Relaxation rate of a birth–death process with self-repressed production

A count n = 0, 1, 2, … rises by one at rate b(n) = 40/(n + 2) (self-repressed production) and falls by one at rate d(n) = 0.1n(n − 1) + 6 min(n, 1) (pairwise competition + service). Bound the generator's gap Δ, with no cut-off on n.

Bounds are rounded outwards (lower ones down, upper ones up), and the constant B in Hardy's inequality is rounded up. Percentages come from the printed bounds.

For any observable f, the differences f(n+1) − f(n) decay under a tridiagonal matrix whose row n is −d(n), a(n) = b(n) + d(n+1), −b(n+1). Constants drop out, so its lowest level is Δ. A positive trial vector with successive ratios v(n) gives Chen's Barta-type bound Δ ≥ inf κ(n), κ = a(n) − d(n)/v(n−1) − b(n+1)v(n).
With v = 1, κ = (n³ + 5n² + 6n + 200)/[5(n + 2)(n + 3)] for n ≥ 1, and runs 38/3, 53/15, 2.4, 29/15, 1.75, 12/7, 79/45, 83/45, …. Its least value is at n = 5, so Δ ≥ 12/7.
With v = 9/8, κ = (n⁴ + 22n³ + 151n² − 48n + 3060)/[90(n + 2)(n + 3)] for n ≥ 1, and runs 11, 2.95, 94/45, 11/6, 1.84, 1.98, …. Its least value is at n = 3, so Δ ≥ 11/6.

From π(n+1)/π(n) = b(n)/d(n+1), the equilibrium π runs 0.0180, 0.0599, 0.1288, 0.1951, 0.2168, 0.1806, 0.1147, 0.0562, 0.0215, 0.0065, …, with median 4. Hardy's inequality gives Δ ≥ 1/(4B), where B is the largest product of a tail's probability and the resistance Σ1/(πb) between it and the median. From the unrounded π, the largest on each side are 0.207 × 1.42 for n ≤ 2 and 0.201 × 1.66 for n ≥ 6. So Δ ≥ 1/(4 × 0.334) ≥ 0.748.

To force κ ≥ x, take p(n) = b(n+1)v(n) from the pivots p(n) = a(n) − x − b(n)d(n)/p(n−1):
n | b | d | a | p at x = 2.15, rounded down | at 2.16, up
0 | 20 | 0 | 26 | 23.85 | 23.84
1 | 40/3 | 6 | 293/15 | 14.02 | 14.02
2 | 10 | 6.2 | 16.6 | 10.02 | 10.02
3 | 8 | 6.6 | 15.2 | 7.78 | 7.771
4 | 20/3 | 7.2 | 44/3 | 6.347 | 6.33
5 | 40/7 | 8 | 103/7 | 5.361 | 5.333
6 | 5 | 9 | 15.2 | 4.656 | 4.602
7 | 40/9 | 10.2 | 722/45 | 4.157 | 4.034
8 | 4 | 11.6 | 17.2 | 3.888 | 3.538
9 | 40/11 | 13.2 | 205/11 | 4.14 | 2.91
10 | 10/3 | 15 | 61/3 | – | 0.9913
11 | 40/13 | 17 | 1448/65 | – | −32.64
As p(9) ≥ b(10), continue with v = 1. Then κ(10 + j) − 2.15 ≥ (4j³ + 97j² + 549j + 332)/[20(j + 12)(j + 13)] ≥ 0, so Δ ≥ 2.15. The pivot −32.64 shows that a finite block has a level at or below 2.16, so Δ ≤ 2.16.

The same two tests, with x optimized:
pivots kept | tail v | Δ ≥ | Δ ≤ | width over the best upper bound | seconds
2 | 10/9 | 1.837 | 13.3 | 531% | 0.1
4 | 9/8 | 1.838 | 5.30 | 160% | 0.1
6 | 11/10 | 2.113 | 3.02 | 42% | 0.1
8 | 21/20 | 2.1485 | 2.32 | 8.0% | 0.1
10 | 1 | 2.15690 | 2.173 | 0.75% | 0.1
12 | 1 | 2.15710 | 2.15767 | 0.026% | 0.1
14 | 1 | 2.15712 | 2.15714 | <0.001% | 0.1

So 2.15712 ≤ Δ ≤ 2.15714, a width of under 0.001% of the upper bound. Hardy reaches 35% of that bound, and v = 9/8 reaches 85%. The test function n has ⟨b⟩/Var n ≈ 7.42/3.27, about 1.05 times that bound (uncertified).